Certified correlations of the spin-½ Heisenberg chain with off-diagonal exchange

Each site n ∈ ℤ has a spin Sₙ of length ½ (ħ = 1), and

H = Σₙ [Sₙ·Sₙ₊₁ + 0.5 (SᶻₙSˣₙ₊₁ + SˣₙSᶻₙ₊₁)].

Bound the mean of O = SᶻₙSᶻₙ₊₁, averaged over n, in every ground state, and then other correlations.

Bounds, including those on probabilities, are rounded outwards (lower ones down, upper ones up). Widths and probabilities come from the printed bounds.

The spectrum of O runs from −0.25 to 0.25. A matrix-product state of bond dimension χ = 48 has energy at most U = −0.4641 per site. A ground state of H is a trial state for H + tΣₙO, so if that operator's energy is at least L(t), then t⟨O⟩ ≥ L(t) − U.

For t = 2, that operator is the sum of the translates of

K = 0.5 S₁·S₂ + 0.5 S₂·S₃ + 0.25 (Sᶻ₁Sˣ₂ + Sˣ₁Sᶻ₂) + 0.25 (Sᶻ₂Sˣ₃ + Sˣ₂Sᶻ₃) + Sᶻ₁Sᶻ₂ + Sᶻ₂Sᶻ₃.

The lowest of the 8 levels of K is −0.9022. The lowest is a root of 128λ³ − 92λ + 11. So ⟨O⟩ ≥ (−0.903 + 0.4641)/2 ≥ −0.220.

For t = −1, take

K = 0.5 S₁·S₂ + 0.5 S₂·S₃ + 0.25 (Sᶻ₁Sˣ₂ + Sˣ₁Sᶻ₂) + 0.25 (Sᶻ₂Sˣ₃ + Sˣ₂Sᶻ₃) − 0.5 Sᶻ₁Sᶻ₂ − 0.5 Sᶻ₂Sᶻ₃.

The lowest of the 8 levels of K is −0.3674. The lowest is a root of 128λ³ − 20λ − 1. So ⟨O⟩ ≤ (−0.368 + 0.4641)/(−1) ≤ −0.096.

Averaged over translations, any state's density matrix on S₁…S₆ has equal marginals on its first and last five spins. Minimizing the energy over all such matrices, at round values of t picked with hindsight from the optimization below, gives:

t | L(t) | ⟨O⟩
−2 | −0.286 | ≤ −0.089
−1 | −0.350 | ≤ −0.114
−0.5 | −0.411 | ≤ −0.106
0.5 | −0.567 | ≥ −0.206
1 | −0.660 | ≥ −0.196
2 | −0.865 | ≥ −0.201

With t optimized for each side, and shown rounded, the interval closes as follows. Each row rests on separate certificates, which are not printed. At infinite t, H drops out, which leaves a bound on O alone, such as an end of its spectrum. Widths are fractions of the operator's spectral range.

cluster | L(0) | best t (lower, upper) | ⟨O⟩ | width | time
S₁S₂ | −0.75001 | ∞, −1.87 | −0.25 to −0.097 | 31% | 0.02 s
S₁S₂S₃ | −0.515 | 2.3, −1.47 | −0.219 to −0.102 | 23% | 0.03 s
S₁…S₄ | −0.515 | 2.3, −1.47 | −0.219 to −0.102 | 23% | 0.04 s
S₁…S₅ | −0.484 | 1.09, −0.918 | −0.195 to −0.115 | 16% | 0.06 s
S₁…S₆ | −0.484 | 1.09, −0.918 | −0.195 to −0.115 | 16% | 0.2 s

Without any U, S₁…S₆ allows −0.25 to 0.25; with U = −0.37499 (χ = 1), −0.237 to −0.051; with U = −0.4598 (χ = 2), −0.199 to −0.110.

The same method bounds other means. The last two columns, from the density matrix that gives L(0) and from the trial state, are uncertified.

operator | spectral range | proved on S₁…S₆ | width | at L(0) | trial state
Sₙ·Sₙ₊₁ | 1 | −0.468 to −0.389 | 7.9% | −0.449 | −0.419
SᶻₙSˣₙ₊₁ + SˣₙSᶻₙ₊₁ | 1 | −0.150 to 0.006 | 16% | −0.069 | −0.091
SˣₙSˣₙ₊₁ | 0.5 | −0.195 to −0.115 | 16% | −0.157 | −0.151
SᶻₙSᶻₙ₊₁ | 0.5 | −0.195 to −0.115 | 16% | −0.157 | −0.151
SʸₙSʸₙ₊₁ | 0.5 | −0.184 to −0.081 | 21% | −0.136 | −0.116
SˣₙSˣₙ₊₂ | 0.5 | 0.009 to 0.151 | 28% | 0.080 | 0.083
SᶻₙSᶻₙ₊₂ | 0.5 | 0.009 to 0.151 | 28% | 0.080 | 0.083
SʸₙSʸₙ₊₂ | 0.5 | −0.010 to 0.130 | 28% | 0.056 | 0.040
SˣₙSˣₙ₊₃ | 0.5 | −0.156 to −0.020 | 27% | −0.088 | −0.078

These averages over n have consequences. The spins Sₙ and Sₙ₊₁ are entangled for at least some n, as −0.389 < −0.25, the limit for separable states, and form a singlet with mean probability 63.9 to 71.8%. The signs of ⟨SᶻₙSˣₙ₊₁ + SˣₙSᶻₙ₊₁⟩ and ⟨SʸₙSʸₙ₊₂⟩ stay open.